Quenched free energy of a disordered antiferromagnetic Ising chain in a field

Ising spins ± sit on an infinite chain. A step adds a spin, with weight x if it differs from the last one, times u if it is +. Steps are independently of type A with x = 2 or B with x = 6, with probabilities 4/5 and 1/5, and u = 2 throughout. Bound γ = lim ⟨ln Z⟩/N = −βf per step.

Bounds are rounded outwards (lower ones down, upper ones up), as are the least and greatest ratios below. Gaps come from the printed numbers.

The state is the last spin, + or −. From the old state (row) to the new (column), the transfer matrices are A = [2 2; 4 1] and B = [2 6; 12 1].

By Jensen, averaging Z itself bounds γ from above: (4/5)A + (1/5)B = [10 14; 28 5]/5 has the characteristic polynomial 25λ² − 75λ − 342 and top eigenvalue (15 + 3√177)/10 ≈ 5.4912, so γ ≤ 1.7032. Multiplying each type's matrix by some c > 0 only adds ⟨ln c⟩ to γ, but can improve this annealed bound (Morita). Annealing shifts the types' frequencies to 0.636 and 0.364, and c = (7, 3) counters that. It gives [62 74; 148 31]/5, with eigenvalue (93 + √44769)/10 ≈ 30.4587, and subtracting (4/5) ln 7 + (1/5) ln 3 leaves γ ≤ 1.6400. Such weights on runs of 2, 3 and 4 steps give 1.6398775, 1.6398773 and 1.6398773. From below, ln Z is convex in the entries' logarithms, so each entry may be replaced by its geometric mean: [2 2.4915; 4.9829 1] has eigenvalue 5.0588, and γ ≥ 1.6211.

End the product of matrices with the column e = (3, 4), which doesn't change γ. A step M after the k steps W multiplies Z by a weighted mean of the ratios of WMe's components to We's, whatever came earlier. So the mean logarithms of the least and greatest ratio bound γ.
k = 0: Ae = (14, 16): 4 to 14/3; Be = (30, 40): 10. So (4/5) ln 4 + (1/5) ln 10 ≤ γ ≤ (4/5) ln(14/3) + (1/5) ln 10, or 1.569 ≤ γ ≤ 1.693.
k = 1: AAe = (60, 72): 30/7 to 9/2; ABe = (140, 160): 10; BAe = (124, 184): 62/15 to 23/5; BBe = (300, 400): 10. So (16/25) ln(30/7) + (1/5) ln 10 + (4/25) ln(62/15) ≤ γ ≤ (16/25) ln(9/2) + (1/5) ln 10 + (4/25) ln(23/5), or 1.618 ≤ γ ≤ 1.668.
k = 2: AAAe = (264, 312): 13/3 to 22/5; AABe = (600, 720): 10; ABAe = (616, 680): 17/4 to 22/5; ABBe = (1400, 1600): 10; BAAe = (552, 792): 99/23 to 138/31; BABe = (1240, 1840): 10; BBAe = (1352, 1672): 209/50 to 338/75; BBBe = (3000, 4000): 10. So 1.629 ≤ γ ≤ 1.649.
k = 3: AAAAe = (1152, 1368): 48/11 to 57/13; AAABe = (2640, 3120): 10; AABAe = (2592, 3144): 108/25 to 131/30; AABBe = (6000, 7200): 10; ABAAe = (2688, 3000): 48/11 to 75/17; ABABe = (6160, 6800): 10; ABBAe = (6048, 7080): 108/25 to 177/40; ABBBe = (14000, 16000): 10; BAAAe = (2400, 3480): 100/23 to 145/33; BAABe = (5520, 7920): 10; BABAe = (5312, 8072): 664/155 to 4.387; BABBe = (12400, 18400): 10; BBAAe = (5856, 7416): 732/169 to 927/209; BBABe = (13520, 16720): 10; BBBAe = (12736, 17896): 4.245 to 4.474; BBBBe = (30000, 40000): 10. The unrounded ratios give 1.6366 ≤ γ ≤ 1.6442.

Gaps are relative to the plain annealed bound's excess over the last row's midpoint, 0.0633.
k | sequences | γ ≥ | γ ≤ | gap | time
3 | 16 | 1.6366 | 1.6442 | 12% | <0.01 s
4 | 32 | 1.6382 | 1.6412 | 4.7% | <0.01 s
5 | 64 | 1.6393 | 1.6406 | 2.1% | <0.01 s
6 | 128 | 1.63962 | 1.64008 | 0.73% | <0.01 s
7 | 256 | 1.63980 | 1.63998 | 0.28% | <0.01 s
8 | 512 | 1.639838 | 1.639907 | 0.11% | <0.01 s
10 | 2,048 | 1.639871 | 1.639882 | 0.017% | <0.01 s
12 | 8,192 | 1.6398763 | 1.6398780 | 0.0027% | 0.03 s
14 | 32,768 | 1.63987708 | 1.63987734 | 0.00041% | 0.1 s

The periodic chain AABAA = [2088 1278; 2556 1521] grows at 1.6396 per step, below γ. Long pure stretches, with eigenvalues (3 + √33)/2 and 10, give 1.6407, above γ.